Cutting planes from counting electrons and coupling spins: 9 electrons in 7 orbitals of MnH₂F₂²⁻ with its Mn–F5 bond stretched to 2.20 Å

MnH₂F₂²⁻, tetrahedral at the metal, with its Mn–F5 bond stretched from 1.92 to 2.20 Å. Its heavy atoms lie in the xy plane. Bond lengths in Å: Mn–H2, Mn–H3 1.67. We keep 9 electrons in 7 localized ROHF/def2-SVP orbitals of the doublet, and freeze the other 38. Filled in the mean field: 1 = d(Mn), 2 = dyz(Mn), 3 = σ(Mn–H2), 4 = σ(Mn–H3). Half filled: 5 = d′(Mn). Empty: 6 = σ*(H2–Mn–H3), 7 = dxz(Mn).

H = Σ h_pq E_pq + ½ Σ (pq|rs)(E_pq E_rs − δ_qr E_ps), where E_pq = a_p†a_q + b_p†b_q, and a and b annihilate up and down electrons. Our bounds are for this finite model, defined by these rounded integrals, with h_pq = h_qp, (pq|rs) = (qp|rs) = (rs|pq) and all others zero. Repulsion integrals under 6 were replaced by their mean field. All energies are in millihartree.
h11 = −4445, h22 = −4442, h33 = −2534, h44 = −2534, h55 = −4407, h66 = −2025, h77 = −4324, h13 = −5, h14 = −5, h15 = 2, h16 = −13, h23 = −6, h24 = 6, h34 = −30, h35 = 98, h36 = 44, h37 = 365, h45 = 98, h46 = 44, h47 = −365, h56 = −128
(11|11) = 842, (11|22) = 772, (11|33) = 323, (11|44) = 323, (11|55) = 785, (11|66) = 346, (11|77) = 789, (22|22) = 848, (22|33) = 320, (22|44) = 320, (22|55) = 787, (22|66) = 347, (22|77) = 768, (33|33) = 527, (33|44) = 200, (33|55) = 316, (33|66) = 284, (33|77) = 326, (44|44) = 527, (44|55) = 316, (44|66) = 284, (44|77) = 326, (55|55) = 849, (55|66) = 345, (55|77) = 768, (66|66) = 284, (66|77) = 346, (77|77) = 816
(12|12) = 36, (15|15) = 29, (16|16) = 6, (17|17) = 20, (25|25) = 30, (27|27) = 32, (36|36) = 40, (37|37) = 19, (46|46) = 40, (47|47) = 19, (56|56) = 8, (57|57) = 31, (67|67) = 11
(11|27) = −7, (11|35) = −19, (11|36) = −20, (11|37) = −73, (11|45) = −19, (11|46) = −20, (11|47) = 73, (11|56) = 24, (22|16) = 6, (22|35) = −21, (22|36) = −21, (22|37) = −69, (22|45) = −21, (22|46) = −21, (22|47) = 69, (22|56) = 28, (33|14) = 6, (33|25) = −8, (33|36) = 87, (33|37) = 24, (33|46) = −13, (33|47) = 17, (33|56) = 6, (33|67) = 22, (44|13) = 6, (44|25) = 8, (44|36) = −13, (44|37) = −17, (44|46) = 87, (44|47) = −24, (44|56) = 6, (44|67) = −22, (55|27) = 11, (55|35) = −19, (55|36) = −21, (55|37) = −71, (55|45) = −19, (55|46) = −21, (55|47) = 71, (55|56) = 27, (66|36) = 11, (66|37) = −8, (66|46) = 11, (66|47) = 8, (66|56) = 6, (77|35) = −19, (77|36) = −16, (77|37) = −75, (77|45) = −19, (77|46) = −16, (77|47) = 75, (77|56) = 26
(12|57) = −13, (15|27) = 8, (25|57) = −6, (36|37) = 18, (36|67) = 10, (37|47) = −8, (46|47) = −18, (46|67) = −10

How far can a lower bound on the energy E of the lowest doublet be raised by linear inequalities that can be derived by hand, with no new matrix conditions? The variational 2-RDM (two-electron reduced density matrix) lower bound, or bootstrap, is a semidefinite program. Its unknowns are the one- and two-body moments (expectation values), and it minimizes ⟨H⟩ under conditions that the true state meets. The moments that it finds, the minimizer, need not be those of any state. They can be taken real, and averaged over spin rotations. For an open shell, averaging over rotations makes the program smaller but the bound weaker. We start with the sum rules ⟨N⟩ = 9, ⟨E_pq N⟩ = 9⟨E_pq⟩ and ⟨S²⟩ = ¾, and with ⟨O†O⟩ ≥ 0 for every O that removes two electrons (the P condition), adds two (Q) or moves one (G). At each step we try several further conditions, and keep the cheapest that gains at least three quarters as much as the best.

For orbital 1, say, n1 = E11, m1 = 2 − n1, q1 = n1 − 1, S1 is its spin, and z1, s1 and d1 project on zero, single and double occupation. A configuration lists the number of electrons in each orbital. The upper bound comes from a truncated configuration-interaction (CI) trial state, here multireference CISD (up to two electrons moved from 2222100, 0222102 or 2022102), at −16276.204. Its main configurations, with their weights rounded down, are 2222100 95.1%, 0222102 1.4%, 2022102 1.2%, 2122101 0.82%, 1122201 0.81%, 2220120 0.10%. We build several such states with the help of full CI, which is affordable here, and pick one with a small error. Full CI also guides the search, by showing how much is left to gain. Numbers are computed in floating point unless they are called proved. Proved bounds are rounded outwards. Unproved energies and gains can be off by 1 in their last digit, as we round them so that they add up. Working uses the printed numbers, an expectation value given without working uses the unrounded moments, and a 0 may be a small number rounded.

Step 1. P, Q and G give −16280.309, which leaves a gap of 4.105. We show a few of the moments, rounded, in units of 10⁻⁴. We mostly pick ones that differ a lot from the trial state's, or that a test below depends on.
moment | meaning | trial state | minimizer
m1 | holes in d(Mn) | 392 | 951
n7 | electrons in dxz(Mn) | 733 | 1469
z3 | σ(Mn–H2) empty | 17 | 28
q5n7 | excess electrons in d′(Mn) times electrons in dxz(Mn) | 87 | 624
S3·S5 | spin correlation of σ(Mn–H2) and d′(Mn) | 0 | −38
S4·S5 | spin correlation of σ(Mn–H3) and d′(Mn) | 0 | −38
E75² | a pair from d′(Mn) to dxz(Mn) | 3 | −485
Against the trial state, the minimizer changes the terms of H that move no electrons by +6.99. Among the others, it saves most on moving a pair from d′(Mn) to dxz(Mn) (−1.51), then two electrons from d(Mn) and dyz(Mn) to d′(Mn) and dxz(Mn) (−1.28), then an electron from dyz(Mn) to dxz(Mn) (−1.26).

To find the numbered tests, we scan thousands of simple inequalities at the minimizer, and pick a few that it breaks, favouring short ones with a large estimated gain.

(1) An orbital that is empty or doubly occupied acts as a spin ½ (Anderson's pseudospin), which adding a pair flips. W = ¼[(n5 − 1)(n7 − 1) − (E57² + E75²)] is a product of the pseudospins of d′(Mn) and dxz(Mn). It is ¼ or −¾ if neither is singly occupied, and otherwise 0. So W ≤ ¼(1 − s5).
⟨¼(1 − s5) − W⟩ = ⟨¼ + ¼ q5 − ¼ s5 − ¼ q5n7 + ½ E75²⟩ = 2500 + ¼(355) − ¼(9581) − ¼(624) + ½(−485) = −205, which is impossible. The trial state gives 25.3.

(2) Let T = S3 + S4 + S5, the spin of σ(Mn–H2), σ(Mn–H3) and d′(Mn), and X = s5 − s3 − s4. If just 5 is singly occupied, X = 1 and a spin is left over, so T² ≥ ¾. Otherwise X ≤ 0. So T² ≥ ¾X.
⟨T² − ¾X⟩ = ⟨(3/2) s3 + (3/2) s4 + 2 S3·S4 + 2 S3·S5 + 2 S4·S5⟩ = (3/2)(11) + (3/2)(11) + 2(−1) + 2(−38) + 2(−38) = −121, which is impossible. The trial state gives 9.3.

(3) The spin of d′(Mn) can couple to σ(Mn–H2) only while that holds one electron, and S3·S5 is −¾ in a singlet and ¼ in a triplet. So S3·S5 ≥ −¾ s3.
⟨¾ s3 + S3·S5⟩ = ¾(11) + (−38) = −29.75, which is impossible. The trial state gives 2.7.

A condition's cost is its number of Lagrange multipliers: one for an equation or inequality, and r(r + 1)/2 for each spin block with r rows, which makes 3724 for P, Q and G. Its gain is the rise in the bound when we add it and solve again.
condition | cost | gain
(1) alone | 1 | 0.340
(2) alone | 1 | 0.114
(3) alone | 1 | 0.059
(1) for every choice of orbitals | 42 | 0.340
(3) for every choice of orbitals | 42 | 0.186
(2) for every choice of orbitals | 105 | 0.205
We keep (1) alone, and the gap falls to 3.765.

Step 2.
moment | meaning | trial state | minimizer
m1 | holes in d(Mn) | 392 | 899
m3n6 | holes in σ(Mn–H2) times electrons in σ*(H2–Mn–H3) | 54 | 104
S4·S5 | spin correlation of σ(Mn–H3) and d′(Mn) | 0 | −38
S5·S6 | spin correlation of d′(Mn) and σ*(H2–Mn–H3) | 0 | −38
E71² | a pair from d(Mn) to dxz(Mn) | −2391 | −3044

(4) W = 2 S4·S5 + S1·S4 vanishes unless σ(Mn–H3) has an unpaired electron. If only orbital 5 has one too, W ≥ −3/2, and if only 1 has, W ≥ −¾. If both have, W is ¾ in the quartet and −¾ ± ½√3 in the doublets. So, rounding down, W ≥ −(13/8) s4.
⟨(13/8) s4 + 2 S4·S5 + S1·S4⟩ = (13/8)(10) + 2(−38) + (−12) ≈ −72, which is impossible. The trial state gives 5.9.

(5) X = m3 + m4 − n6, or 4 less the electrons in σ(Mn–H2), σ(Mn–H3) and σ*(H2–Mn–H3), takes integer values, so X² ≥ X.
⟨X⟩ = ⟨m3 + m4 − n6⟩ = 67 + 67 − 84 = 50
⟨X²⟩ = ⟨m3 + m4 + n6 + 2 z3 + 2 z4 + 2 d6 + 2 m3m4 − 2 m3n6 − 2 m4n6⟩ = 67 + 67 + 84 + 2(28) + 2(28) + 2(39) + 2(21) − 2(104) − 2(104) = 34
⟨½X(X − 1)⟩ = ½(34) − ½(50) = −8, which is impossible. The trial state gives 5.1. Mixing in 8/13.1 ≈ 61% of the trial state would repair it, so alone it can close at most that much of the gap.

(6) An odd number of electrons in σ(Mn–H2), σ(Mn–H3), d′(Mn) and σ*(H2–Mn–H3) leaves a net spin. With Y = m3 + m4 + q5 − n6 and T = S3 + S4 + S5 + S6, Y + 2Tz is odd, so its square is at least 1, and averaging over rotations gives 3Y² + 4T² ≥ 3.
⟨Y²⟩ = ⟨1 + m3 + m4 + n6 + 2 z3 + 2 z4 − s5 + 2 d6 + 2 m3m4 + 2 m3q5 − 2 m3n6 + 2 m4q5 − 2 m4n6 − 2 q5n6⟩ = 10000 + 67 + 67 + 84 + 2(28) + 2(28) − 9620 + 2(39) + 2(21) + 2(1) − 2(104) + 2(1) − 2(104) − 2(26) = 366
⟨T²⟩ = ⟨¾ s3 + ¾ s4 + ¾ s5 + ¾ s6 + 2 S3·S4 + 2 S3·S5 + 2 S3·S6 + 2 S4·S5 + 2 S4·S6 + 2 S5·S6⟩ = ¾(10) + ¾(10) + ¾(9620) + ¾(6) + 2(−2) + 2(−38) + 2(−1) + 2(−38) + 2(−1) + 2(−38) = 6998.5
⟨3Y² + 4T² − 3⟩ = 3(366) + 4(6998.5) − 30000 = −908, which is impossible. The trial state gives 126.

A triangle inequality says that the probabilities of an occupation pattern on three spin orbitals and of its opposite have a nonnegative sum.
condition | cost | gain
(4) alone | 1 | 0.056
(5) alone | 1 | 0.056
(6) alone | 1 | 0.150
(5) for every choice of orbitals | 35 | 0.056
(3) for every choice of orbitals | 42 | 0.155
(2) for every choice of orbitals | 105 | 0.165
(4) for every choice of orbitals | 210 | 0.196
all triangle inequalities | 728 | 0.287
We keep all triangle inequalities, and the gap falls to 3.478.

Step 3. The unit is now 10⁻⁵.
moment | meaning | trial state | minimizer
d6 | σ*(H2–Mn–H3) doubly occupied | 216 | 390
m1 | holes in d(Mn) | 3917 | 8494
z4 | σ(Mn–H3) empty | 171 | 254
m2n6 | holes in dyz(Mn) times electrons in σ*(H2–Mn–H3) | 22 | 837
E72² | a pair from dyz(Mn) to dxz(Mn) | −21540 | −25325

(7) W = 3 S1·S4 + 2 S4·S5 vanishes unless σ(Mn–H3) has an unpaired electron. If only orbital 1 has one too, W ≥ −9/4, and if only 5 has, W ≥ −3/2. If both have, W is 5/4 in the quartet and −5/4 ± ½√7 in the doublets. So, rounding down, W ≥ −(21/8) s4.
⟨(21/8) s4 + 3 S1·S4 + 2 S4·S5⟩ = (21/8)(112) + 3(−84) + 2(−84) = −126, which is impossible. The trial state gives 94. So alone it can close at most 126/220 ≈ 57% of the gap.

(8) An odd number of electrons in dyz(Mn), σ(Mn–H2), σ(Mn–H3) and σ*(H2–Mn–H3) leaves a net spin. With Y = m2 + m3 + m4 − n6 − 1 and T = S2 + S3 + S4 + S6, Y + 2Tz is odd, so 3Y² + 4T² ≥ 3.
⟨Y²⟩ = ⟨1 − m2 − m3 − m4 + 3 n6 + 2 z2 + 2 z3 + 2 z4 + 2 d6 + 2 m2m3 + 2 m2m4 − 2 m2n6 + 2 m3m4 − 2 m3n6 − 2 m4n6⟩ = 100000 − 6875 − 620 − 620 + 3(928) + 2(1815) + 2(254) + 2(254) + 2(390) + 2(310) + 2(310) − 2(837) + 2(241) − 2(1027) − 2(1027) = 96035
⟨T²⟩ = ⟨¾ s2 + ¾ s3 + ¾ s4 + ¾ s6 + 2 S2·S3 + 2 S2·S4 + 2 S2·S6 + 2 S3·S4 + 2 S3·S6 + 2 S4·S6⟩ = ¾(3244) + ¾(112) + ¾(112) + ¾(148) + 2(−84) + 2(−84) + 2(−111) + 2(−16) + 2(−8) + 2(−8) = 2090
⟨3Y² + 4T² − 3⟩ = 3(96035) + 4(2090) − 300000 = −3535, which is impossible. The trial state gives 62.

(9) While σ*(H2–Mn–H3) holds one electron, the other orbitals have spin 0 or 1, to make ½ in all. Then S6·S = ½(S² + S6² − (S − S6)²) is ¾ or −¼. So S6·S ≥ −¼ s6.
⟨S6·S⟩ = ⟨¾ s6 + S1·S6 + S2·S6 + S3·S6 + S4·S6 + S5·S6 + S6·S7⟩ = ¾(148) + (−111) + (−111) + (−8) + (−8) + (−111) + (−111) = −349
⟨¼ s6 + S6·S⟩ = ¼(148) + (−349) = −312, which is impossible. The trial state gives 32.

condition | cost | gain
(7) alone | 1 | 0.010
(8) alone | 1 | 0.054
(9) alone | 1 | 0.067
(7), (8) and (9) | 3 | 0.096
(9) for every choice of orbitals | 7 | 0.135
(2) for every choice of orbitals | 105 | 0.008
(7) for every choice of orbitals | 210 | 0.051
(4) for every choice of orbitals | 210 | 0.046
The last addition has cut the gain of (2) for every choice of orbitals from 0.165 to 0.008. We keep (9) for every choice of orbitals, and the gap falls to 3.343.

Step 4. The unit is now 10⁻⁴.
moment | meaning | trial state | minimizer
m1 | holes in d(Mn) | 392 | 813
s5 | d′(Mn) singly occupied | 9909 | 9579
m1m2 | holes in d(Mn) times holes in dyz(Mn) | 87 | 490
m1n7 | holes in d(Mn) times electrons in dxz(Mn) | 688 | 1316
E72² | a pair from dyz(Mn) to dxz(Mn) | −2154 | −2568
Against the trial state, the minimizer changes the terms of H that move no electrons by +5.79. Among the others, it saves most on moving a pair from dyz(Mn) to dxz(Mn) (−1.33), then a pair from d(Mn) to dxz(Mn) (−1.12), then an electron from dyz(Mn) to dxz(Mn) (−1.00).

(10) An odd number of electrons in d(Mn), dyz(Mn), d′(Mn) and dxz(Mn) leaves a net spin. With Y = m1 + m2 − q5 − n7 and T = S1 − S2 − S5 − S7, Y + 2Tz is odd, so 3Y² + 4T² ≥ 3.
⟨Y²⟩ = ⟨1 + m1 + m2 + n7 + 2 z1 + 2 z2 − s5 + 2 d7 + 2 m1m2 − 2 m1q5 − 2 m1n7 − 2 m2q5 − 2 m2n7 + 2 q5n7⟩ = 10000 + 813 + 691 + 1150 + 2(263) + 2(186) − 9579 + 2(441) + 2(490) − 2(513) − 2(1316) − 2(397) − 2(1134) + 2(456) = 27
⟨T²⟩ = ⟨¾ s1 + ¾ s2 + ¾ s5 + ¾ s7 − 2 S1·S2 − 2 S1·S5 − 2 S1·S7 + 2 S2·S5 + 2 S2·S7 + 2 S5·S7⟩ = ¾(288) + ¾(318) + ¾(9579) + ¾(267) − 2(56) − 2(53) − 2(−34) + 2(−66) + 2(−133) + 2(−28) = 7235
⟨3Y² + 4T² − 3⟩ = 3(27) + 4(7235) − 30000 = −979, which is impossible. The trial state gives 522. So alone it can close at most 979/1501 ≈ 65% of the gap.

(11) W = ¼[(n1 − 1)(n2 − 1) + (E12² + E21²)] is a product of the pseudospins of d(Mn) and dyz(Mn). It is ¼ or −¾ if neither is singly occupied, and otherwise 0. So W ≤ ¼(1 − s2).
⟨¼(1 − s2) − W⟩ = ⟨¼ m1 + ½ z2 − ¼ m1m2 − ½ E21²⟩ = ¼(813) + ½(186) − ¼(490) − ½(380) = −16.25, which is impossible. The trial state gives 3.3. So alone it can close at most 16.25/19.55 ≈ 83% of the gap.

condition | cost | gain
(10) alone | 1 | 0.033
(11) alone | 1 | 0.012
(8) alone | 1 | 0.001
(11) for every choice of orbitals | 42 | 0.012
(7) for every choice of orbitals | 210 | 0.001
We keep (10) alone, and the gap falls to 3.310.

In one more step we solve with 3 conditions, but the one that we would keep narrows the gap by under 1%. We stop without it.

Erdahl's T1 condition is ⟨O†O + OO†⟩ ≥ 0 for any sum O of products of three annihilators. The three-body terms cancel. T2 is like T1, but for products of a creator followed by two annihilators. T2′ extends T2 by letting each of its two squares add its own single annihilators, on any of the same orbitals, to O.
These four additions cost 737, and close 19% of the gap. Leaving out each addition in turn would lose 0.316, 0.141, 0.158 and 0.033. For comparison, P, Q and G would leave 1.879 with all of T1 at a cost of 6958, or 0.194 with all of T2′ at a cost of 74781. On top of all of T2′, our inequalities would still gain 0.009, so it doesn't imply them all.

For the member of the multiplet with Sz = S, which S₊ annihilates, instead of the average over rotations, P, Q and G alone would cost 10675 and leave an energy gap of 1.671.

For the conditions that we kept, the Lagrange multipliers write H as a constant plus terms with nonnegative expectation values (a sum-of-squares certificate, too long to print). Rounding them and the trial state, checking in exact arithmetic and rounding the result outwards proves −16279.515 ≤ E ≤ −16276.204.
Evaluating the certificate in the trial state shows where the remaining gap is, rounded so as to add up: 0.151 in P, 0.928 in Q, 2.070 in G, 0.088 in (1), 0.023 in all triangle inequalities, 0.017 in (9) for every choice of orbitals and 0.033 in (10). Full CI gives −16276.284, so 0.080 of the gap is the trial state's own error.